Ground-state conditions on ⟨ZZ⟩ for the mixed-field Ising model on a five-coordinated tetragonal net, J = (0.5, −0.8, 1), g = 3.5, h = 1.5

Spins 1/2 with Pauli matrices X, Y, Z sit on an infinite five-coordinated tetragonal net. Its 3D cell has eight sites (A1 to A8), and A7(1,1,0) is A7 shifted by (1,1,0) cells. Each cell's 20 bonds form three symmetry classes:
class 1, J₁ = 0.5: A1–A3, A1–A4, A2–A7(1,1,0), A2–A8(1,0,−1), A3–A5, A4–A5, A6–A7, A6–A8(0,−1,−1) (making squares)
class 2, J₂ = −0.8: A1–A3(0,1,0), A1–A4(1,0,−1), A2–A7(1,0,0), A2–A8, A3–A5(1,0,0), A4–A5(0,1,1), A6–A7(1,0,0), A6–A8 (making squares)
class 3, J₃ = 1: A1–A2, A3–A7(1,0,1), A4–A8(0,0,1), A5–A6 (making dimers)
H = Σ J ZᵢZⱼ − h Σ Xᵢ − g Σ Zᵢ counts each bond once, with g = 3.5 and h = 1.5. Bound z₁, the mean of ⟨ZZ⟩ over the class-1 bonds, from both sides, for every periodic state that has the least energy per site, e.

Bounds and ranges are rounded outwards (lower ends down, upper ends up). Widths and percentages come from the printed numbers.

Let z₁, z₂, z₃ be the means of ⟨ZZ⟩ over each class, x that of ⟨X⟩ over the sites and m that of ⟨Z⟩ over the sites. Then e = 0.5 z₁ − 0.8 z₂ + 0.5 z₃ − 1.5 x − 3.5 m. A ground state is stationary, ⟨[H, O]⟩ = 0 for any local O. It is also stable, ⟨P†[H, P]⟩ ≥ 0, as no local operator P can lower its energy (Bratteli–Kishimoto–Robinson). Both conditions are linear in the state, so they survive averaging over symmetries.

Call A1 site 0 and its neighbours A3, A4, A3(0,1,0), A4(1,0,−1), A2 sites 1 to 5. Then
  [H, Z₀]/2i = 1.5 Y₀
  [H, Y₀]/2i = 3.5 X₀ − 1.5 Z₀ − 0.5 X₀Z₁ − 0.5 X₀Z₂ + 0.8 X₀Z₃ + 0.8 X₀Z₄ − X₀Z₅
For P = aZ₀ + ibY₀, stability reads a²(1.5 x) + 2ab(1.5) + b²(3.5 m + 1.5 x − z₁ + 1.6 z₂ − z₃) ≥ 0 for all real a and b. In particular a = ±b gives 3x + 3.5 m − z₁ + 1.6 z₂ − z₃ + 3 ≥ 0 and 3x + 3.5 m − z₁ + 1.6 z₂ − z₃ − 3 ≥ 0.
Stationarity of Y₀Z₁, with equivalent strings merged, is
  −0.5 x + 3.5 ⟨X₀Z₁⟩ + 1.5 ⟨Y₀Y₁⟩ − 1.5 z₁ − 0.5 ⟨X₀Z₁Z₂⟩ + 0.8 ⟨X₀Z₁Z₃⟩ + 0.8 ⟨X₀Z₁Z₄⟩ − ⟨X₀Z₁Z₅⟩ = 0.

Any state bounds e from above. These repeat a unit along the given cell vectors, perhaps with commuting or disjoint gates on top, so that interval arithmetic can evaluate them on the infinite lattice.
optimized unit | repeated by | e ≤
eight unentangled spins | (1,0,0) (0,1,0) (0,0,1) | −3.6418
eight spins with 20 commuting gates exp(−iθSᶻSᶻ), one a bond, in local axes | (1,0,0) (0,1,0) (0,0,1) | −3.6455
one 16-site cluster | (1,1,0) (1,−1,−1) (0,0,1) | −3.6441
one 16-site cluster joined by four 4-site gates | (1,1,0) (1,−1,−1) (0,0,1) | −3.6452

The matrix ⟨P†Q⟩ over any list of operators is positive semidefinite in every state. A ground state averaged over symmetries keeps its energy, so entries can be equated under translations and 16 point operations, and many vanish or coincide by spin symmetries and time reversal. Optimizing over the remaining entries, or moments, is a semidefinite program, whose dual certificate is verified in interval arithmetic. The list is centred on A1, with 1 included, and reach is the sum of an operator's sites' distances from the centre, in bonds. This positivity uses X, Y, Z to reach 2 (72); H's own bond strings to reach 1 (5); other Pauli strings on bonds to reach 1 (40). Stability uses X, Y, Z to reach 1 (18); bond strings to reach 1 (45). The equations come from those short products O of two listed operators whose commutator needs no new moment. Each row minimizes and maximizes z₁, and also e where no trial energy is assumed.
row | constraints | moments | equations | z₁ | width, of the possible 2 | e | seconds for z₁
1 | positivity, and e at most the unentangled state's | 831 | 0 | 0.760 to 0.841 | 4.1% | ≥ −3.6457 | 1
2 | positivity, and e at most the best trial state's | 831 | 0 | 0.795 to 0.810 | 0.75% | ≥ −3.6457 | 1
3 | positivity and stationarity, with no trial state | 831 | 27 | −0.925 to 0.910 | 92% | −3.6457 to 3.9810 | 0.8
4 | row 3, and stability for P on one site | 831 | 27 | 0.793 to 0.805 | 0.60% | −3.6457 to −3.6363 | 1
5 | row 3, and stability for sums of one-site operators | 831 | 27 | 0.801 to 0.804 | 0.15% | −3.6457 to −3.6449 | 1
6 | row 5, with bond strings in those sums | 1369 | 95 | 0.802 to 0.803 | 0.050% | −3.6457 to −3.6455 | 4
7 | row 6 without stationarity | 1369 | 0 | 0.802 to 0.804 | 0.10% | −3.6457 to −3.6454 | 4
8 | row 6, and e at most the best trial state's | 1369 | 95 | 0.802 to 0.803 | 0.050% | ≥ −3.6457 | 4
9 | row 8 with longer lists | 3535 | 145 | 0.802 to 0.803 | 0.050% | ≥ −3.6457 | 59

Row 9 takes X, Y, Z to reach 3 (207); H's own bond strings to reach 3 (25) for positivity. The trial energy alone (row 2) leaves a window of 0.015, stability and stationarity alone (row 6) leave 0.001, and together (row 8) they leave 0.001.

The rows' certificates aren't printed. Row 1 gives the best lower bound on e, and a trial state the best upper one. So −3.6457 ≤ e ≤ −3.6455. Diagonalizing 16 sites with periods (1,1,0) (1,−1,−1) (0,0,1) gives an uncertified −3.6456.
The result is 0.802 ≤ z₁ ≤ 0.803, from row 6. The unentangled state has 0.814, which is ruled out, and the best trial state has 0.803. Row 8 also bounds other symmetry-averaged means:
mean | proved range
z₂ | 0.811 to 0.812
z₃ | 0.800 to 0.802
x | 0.438 to 0.439
ZZ on A1–A8 (2 steps apart) | 0.804 to 0.806
ZZ on A1–A5 (2 steps apart) | 0.804 to 0.806
ZZ on A1–A2(0,0,1) (3 steps apart) | 0.802 to 0.808

At other fields, row 6 needs no trial state to give:
h | z₁ | e | width of e's range, relative to its lower end
0.5 | 0.974 to 0.975 | −3.3402 to −3.3397 | 0.015%
1 | 0.903 to 0.904 | −3.4579 to −3.4577 | 0.0058%
2 | 0.692 to 0.694 | −3.8925 to −3.8922 | 0.0077%
2.5 | 0.588 to 0.591 | −4.1865 to −4.1861 | 0.0096%
3.5 | 0.421 to 0.424 | −4.8764 to −4.8758 | 0.012%